Is there a gap in a chain that penalizes one entangled pair state?

Each site of an infinite chain has the states |0⟩, |1⟩, |2⟩, and H = Σhᵢ, where hᵢ acts on 2 consecutive sites as P₁ + P₂, with orthogonal projectors on
P₁: 2|01⟩ + |10⟩ + 2|22⟩
P₂: |21⟩
Bound Δ, the infimum of the positive spectrum over all finite defects and domain walls between zero-energy states.

All bounds are rounded outwards (lower ones down, upper ones up). The percentage width comes from the printed bounds, as does the percentage after “at least”, which is rounded down.

The moves conserve the count 2N(1) + N(2). Up to period 3, the repeating patterns on which no term acts are 0, 1, 02 and 002.

Upper bounds. H maps a finite defect in such patterns only to other shapes and positions of it, and any positive level among these is at least Δ (z is the Bloch phase per step, tried at ±1). A search of hundreds of defects for low levels gave these examples:
- …000 1 000… and …000 22 000… form a closed class, which travels in steps of 1. On it 9H = [[5+2z+2z⁻¹,4+2z⁻¹], [4+2z,4]]. At z = −1 there is 1 zero mode, and the next level is 5/9.
- …0202 2 2020…, …2020 1 0202…, …2020 01 2020… and …0202 10 0202… form a closed class, which travels in steps of 2. On it 9H = [[8,2+4z⁻¹,4,2], [2+4z,5,2,2z], [4,2,4,0], [2,2z⁻¹,0,10]]. At z = 1 there is 1 zero mode, and the next level is (3 − √5)/3 ≤ 0.2547.
- …111 0 111… and …111 22 111… form a closed class, which travels in steps of 1. On it 9H = [[5+2z+2z⁻¹,2+4z⁻¹], [2+4z,13]]. At z = −1 the lowest level is (7 − 2√10)/9 ≤ 0.07505.

On 3 sites, h₁+h₂ splits the strings on which it acts into connected classes:
001 010 022 100 220: [[4,2,4,0,0], [2,5,2,2,4], [4,2,4,0,0], [0,2,0,1,2], [0,4,0,2,4]]/9, eigenvalues 0 (×3), 7/9, 11/9
011 101 110 122 221: [[4,2,0,0,4], [2,5,2,4,2], [0,2,1,2,0], [0,4,2,4,0], [4,2,0,0,13]]/9, characteristic polynomial x²(x − 1)(81x² − 162x + 41), eigenvalues 0 (×2), (9 − 2√10)/9, 1, (9 + 2√10)/9
012 102 201 210 222: [[4,2,0,0,4], [2,1,0,0,2], [0,0,4,2,4], [0,0,2,10,2], [4,2,4,2,8]]/9, eigenvalues 0 (×2), 4/9, 1, 14/9
021 (and 3 more with this spectrum): 1

Lower bounds. Let εₘ be the least nonzero level of m consecutive terms with open ends. Terms more than 1 apart commute, so their products are ≥ 0, and ‖h‖ ≤ 1. Squaring the block and adding its translates, as Knabe did, then gives Δ ≥ (mεₘ − 1)/(m − 1), which no length below makes positive. Gosset and Mozgunov's weights j(m + 1 − j) on the terms give (28/27)(ε₆ − 3/28) at m = 6. More flexibly, a semidefinite program makes Σᵢⱼhᵢhⱼ/(m − |i − j|) − γΣhᵢ/m + Y⊗1 − 1⊗Y ≥ 0 on the block, where Y acts on the excited states of m − 1 terms, within each class of strings that they connect. Over all translates Y cancels and only distant products are missing, so H² ≥ γH and Δ ≥ γ.
m | largest matrix | εₘ ≥ | in the class of | Gosset–Mozgunov | unknowns in Y | γ | seconds
2 | 5 | 0.2972 | 011 | none | 2 | fails (≈ −0.21) | 0.01
3 | 15 | 0.1937 | 0111 | none | 19 | 0.0135 | 0.06
4 | 29 | 0.1478 | 01111 | none | 161 | 0.0625 | 0.2
5 | 87 | 0.1240 | 011111 | none | 1263 | 0.0728 | 1
6 | 181 | 0.1101 | 0111111 | 0.00306 | – | not run | 0.2

What mattered at m = 5. Each version of that inequality is limited by a worst block state (uncertified), whose products at distance 0, 1, … add up to about the best γ, in units of its energy. With Y = 0 it has 7.5, 25.0, 35.0, 25.0, 7.5% of its energy on successive terms, whereas Y forces equal shares.
version | % of its energy in the leading parts of h | products by distance | γ
Y = 0 | P₁: 64, P₂: 36 | 1.000, −1.095, ≈0, ≈0, ≈0 | none
no products beyond distance 1 | P₁: 64, P₂: 36 | 1.000, −1.017 | none
full | P₁: 67, P₂: 33 | 1.0000, −0.9533, 0.0247, 0.0012, 0.0002 | 0.0728

So 0.0728 ≤ Δ ≤ 0.07505, a width of 3.0% of the upper bound. The level ε₆ exceeds Δ by at least 46%.